Ground state of a quantum graph with one independent loop and six Dirichlet ends

The wires are AB, AC, AD, BK, DE, DF, DG, EH, HI, IJ, IK, BO, EO, HO, JO, JO, KO of length 1. On each, the Hamiltonian is −d²/dx². At an end marked O, ψ = 0. At the vertices A to K, ψ is continuous and its outgoing slopes add up to zero. Bound the lowest level λ₁.

Bounds are rounded outwards (lower ones down, upper ones up), and the tabulated energies are rounded up. Gaps come from the printed bounds.

The total length is 17, and cutting AC, DF or DG would isolate a part from O, so rearrangement onto an interval with one free end gives λ₁ ≥ π²/1156 ≥ 0.00853.

The torsion function w solves −w″ = 1. Its vertex values, named after the vertices, obey Σ(own − neighbour's)/ℓ = Σℓ/2, summed over a vertex's wires, of lengths ℓ:

6A − 2B − 2C − 2D = 3
−2A + 6B − 2K = 3
−2A + 2C = 1
−A + 4D − E − F − G = 2
−2D + 6E − 2H = 3
−2D + 2F = 1
−2D + 2G = 1
−2E + 6H − 2I = 3
−2H + 6I − 2J − 2K = 3
−2I + 6J = 3
−2B − 2I + 6K = 3

So (A, B, C, D, E, F, G, H, I, J, K) = (232, 132, 253, 248, 138, 269, 269, 103, 108, 57, 101)/42.

wire | ℓ | w, with x from the first end | maximum | ∫w | ∫w²
AB | 1 | 116/21 − 79x/42 − x²/2 | 116/21 at A | 53/12 | 19.98
AC | 1 | 116/21 + x − x²/2 | 253/42 at C | 41/7 | 34.33
AD | 1 | 116/21 + 37x/42 − x²/2 | 5.912 at x = 37/42 | 5.798 | 33.63
BK | 1 | 22/7 − 5x/21 − x²/2 | 22/7 at B | 20/7 | 8.21
DE | 1 | 124/21 − 89x/42 − x²/2 | 124/21 at D | 131/28 | 22.46
DF | 1 | 124/21 + x − x²/2 | 269/42 at F | 131/21 | 38.94
DG | 1 | 124/21 + x − x²/2 | 269/42 at G | 131/21 | 38.94
EH | 1 | 23/7 − x/3 − x²/2 | 23/7 at E | 62/21 | 8.78
HI | 1 | 103/42 + 13x/21 − x²/2 | 2.644 at x = 13/21 | 109/42 | 6.74
IJ | 1 | 18/7 − 5x/7 − x²/2 | 18/7 at I | 43/21 | 4.32
IK | 1 | 18/7 + x/3 − x²/2 | 2.627 at x = 1/3 | 18/7 | 6.62
BO | 1 | 22/7 − 37x/14 − x²/2 | 22/7 at B | 1.655 | 3.56
EO | 1 | 23/7 − 39x/14 − x²/2 | 23/7 at E | 1.726 | 3.88
HO | 1 | 103/42 − 41x/21 − x²/2 | 103/42 at H | 55/42 | 2.22
JO | 1 | 19/14 − 6x/7 − x²/2 | 19/14 at J | 16/21 | 0.74
JO | 1 | 19/14 − 6x/7 − x²/2 | 19/14 at J | 16/21 | 0.74
KO | 1 | 101/42 − 40x/21 − x²/2 | 101/42 at K | 9/7 | 2.14

For a positive function, the least value of −w″/w is a lower bound (Barta), so λ₁ ≥ 1/max w ≥ 0.1561. As a trial state, w gives λ₁ ≤ ∫w/∫w² ≈ 53.75/236.2, at most 0.2276.

Grounding one more vertex (ψ = 0 there) gives a lowest level of at most λ₂. The new torsion function peaks at 2.961 for A, 4.938 for B, 4.516 for C, 2.342 for D, 4.490 for E, 4.015 for F, 4.015 for G, 5.546 for H, 5.890 for I, 6.281 for J and 5.804 for K. With D grounded it has A = 1096/595, B = 1002/595, C = 2787/1190, E = 591/595, F = 1/2, G = 1/2, H = 1761/1190, I = 1158/595, J = 1367/1190, K = 407/238 and peaks at C, so Barta gives λ₂ ≥ 0.426.

With more digits, the energy of w is 53.750/236.19 ≈ 0.22757, and its variance is 17/236.19 − 0.22757² ≈ 0.02019. Temple's bound is 0.22757 − 0.02019/(0.426 − 0.22757), so λ₁ ≥ 0.1258, no better than Barta's 0.1561. Each further step solves −v″ = w and replaces w by v. The table gives its energy and variance, and Temple's bound both with λ₂ ≥ 0.426 and with λ₂ ≥ 0.782, which an exact count of levels proves.

step | upper | variance | lower, with 0.426 | with 0.782 | smaller gap/upper | time so far
1 | 0.2276 | 0.02019 | 0.1258 | 0.1911 | 16% | <1 ms
2 | 0.20933 | 0.000763 | 0.2058 | 0.2079 | 0.68% | 3 ms
3 | 0.208130 | 5.15×10⁻⁵ | 0.207893 | 0.208040 | 0.043% | 5 ms
4 | 0.2080480 | 3.54×10⁻⁶ | 0.2080317 | 0.2080418 | 0.0030% | 8 ms